Effective mass along ∇x from the ground state's density, in an orthorhombic lattice with space group P222

In the infinite continuum, H = −∇² + (∇²√ρ)/√ρ has ground state √ρ, where

ρ = 1 − 0.3 C₁ − 0.2 C₂ − 0.3 C₃ + 0.2 C₄
C₁ = cos z
C₂ = cos x
C₃ = cos y
C₄ = sin x sin y sin z

The coordinates are the phases of the reciprocal basis vectors, in which ∇² = ∂x² + 1.5∂y² + 0.5∂z². For small k along ∇x the lowest band is φ|k|². Bound φ = m/m*, which is also a mean-field condensate's superfluid fraction at this density.

Bounds are rounded outwards (lower ones down, upper ones up). Percentages come from the printed numbers.

For periodic u, the state √ρ exp(iκ(x + u)) has energy κ²J, where J = ⟨ρ|∇(x + u)|²⟩ is a mean over the cell. The best u is exact to order κ², so φ = min J. Subdividing the cell proves 0.19 ≤ ρ ≤ 1.81, so φ ≥ 0.19. By Cauchy–Schwarz, any conserved current also gives a lower bound. A uniform one gives φ ≥ 1/⟨1/ρ⟩ ≥ 0.85, and straight streamlines (Leggett) the mean of each line's harmonic mean, φ ≥ 0.97. At fixed x, ρ averages to 1 − 0.2 cos x, so the best u(x) gives the harmonic mean of that, φ ≤ 0.980.

Any u has a residual r = ∇·ρ∇(x + u), and correcting it would lower J by exactly ⟨r (−∇·ρ∇)⁻¹ r⟩. Replacing ρ there by its extremes puts the minimum between J − R/0.19 and J − R/1.81, where R = ⟨r (−∇²)⁻¹ r⟩. These twelve waves are needed, with −∇²f = tf:

wave | t | mean square
f₁ = sin x | 1 | 1/2
f₂ = cos x sin y sin z | 3 | 1/8
f₃ = sin x cos z | 1.5 | 1/4
f₄ = sin y sin z | 2 | 1/4
f₅ = sin x cos y | 2.5 | 1/4
f₆ = sin 2x | 4 | 1/2
f₇ = cos x sin y sin 2z | 4.5 | 1/8
f₈ = cos 2x sin y sin z | 6 | 1/8
f₉ = sin 2x cos 2z | 6 | 1/4
f₁₀ = cos x sin 2y sin z | 7.5 | 1/8
f₁₁ = sin 2x cos 2y | 10 | 1/4
f₁₂ = sin 2x cos 2y cos 2z | 12 | 1/8

∇x·∇C₁ = 0, ∇x·∇C₂ = −f₁, ∇x·∇C₃ = 0 and ∇x·∇C₄ = f₂. So u = 0 has r = 0.2 f₁ + 0.2 f₂ and R = 0.2²×(1/2)/1 + 0.2²×(1/8)/3 ≈ 0.02167, giving 0.885 ≤ φ ≤ 0.989, which gains nothing from below. Next vary u in f₁ and f₂.

−∇·(C₁∇f₁) = f₃
−∇·(C₂∇f₁) = f₆
−∇·(C₃∇f₁) = f₅
−∇·(C₄∇f₁) = −f₈
−∇·(C₁∇f₂) = (7/4) f₇
−∇·(C₂∇f₂) = f₄ + 2 f₈
−∇·(C₃∇f₂) = (9/4) f₁₀
−∇·(C₄∇f₂) = (1/4) f₆ − (3/8) f₉ − (5/8) f₁₁ + (3/4) f₁₂

With coefficients c₁ and c₂, J = 1 − 0.2 c₁ − 0.05 c₂ + 0.5 c₁² + 0.375 c₂². Near its minimum, u = 0.2 f₁ + 0.07 f₂ has J ≈ 0.97834 and
r = −0.01 f₂ + 0.06 f₃ + 0.014 f₄ + 0.06 f₅ + 0.0365 f₆ + 0.03675 f₇ + 0.068 f₈ + 0.00525 f₉ + 0.04725 f₁₀ + 0.00875 f₁₁ − 0.0105 f₁₂.
Then R ≈ 0.00133 (its largest parts being 45% from f₃, 27% from f₅ and 13% from f₆), so 0.9713 ≤ φ ≤ 0.9777. The best u has the symmetry of ∇x·∇ρ, and all such waves up to a cutoff give:

symmetrized waves in u | J ≤ | φ ≥ | φ ≤ | width/(1 − φ) | time
7 with t ≤ 3 | 0.9773 | 0.9751 | 0.9771 | 8.6% | 0.9 ms
18 with t ≤ 6 | 0.97683 | 0.97642 | 0.97679 | 1.6% | 0.9 ms
43 with t ≤ 10.5 | 0.976734 | 0.976681 | 0.976728 | 0.20% | 1 ms
95 with t ≤ 18 | 0.9767207 | 0.9767162 | 0.9767202 | 0.017% | 2 ms
216 with t ≤ 31.5 | 0.97671948 | 0.97671917 | 0.97671945 | 0.0012% | 4 ms

So 1.02383545 ≤ m*/m ≤ 1.02383575. Second order in ρ − 1 gives 1 − 0.02167, which is provably too high, by about 6.9% of 1 − φ. Along ∇y, φ lies in [0.9482, 0.9483], so that direction is heavier. Along ∇z, φ lies in [0.9518, 0.9519], so that direction is heavier.

Changing the modulation gives:

ρ | second order | certified φ
1 − 0.15 C₁ − 0.1 C₂ − 0.15 C₃ + 0.1 C₄ | 0.9946 | [0.9944, 0.9945]
1 − 0.2 C₂ − 0.3 C₃ + 0.2 C₄ | 0.9783 | [0.9775, 0.9776]
1 − 0.3 C₁ − 0.3 C₃ + 0.2 C₄ | 0.9983 | [0.9982, 0.9983]
1 − 0.3 C₁ − 0.2 C₂ + 0.2 C₄ | 0.9783 | [0.9773, 0.9774]
1 − 0.3 C₁ − 0.2 C₂ − 0.3 C₃ | 0.9800 | [0.9785, 0.9786]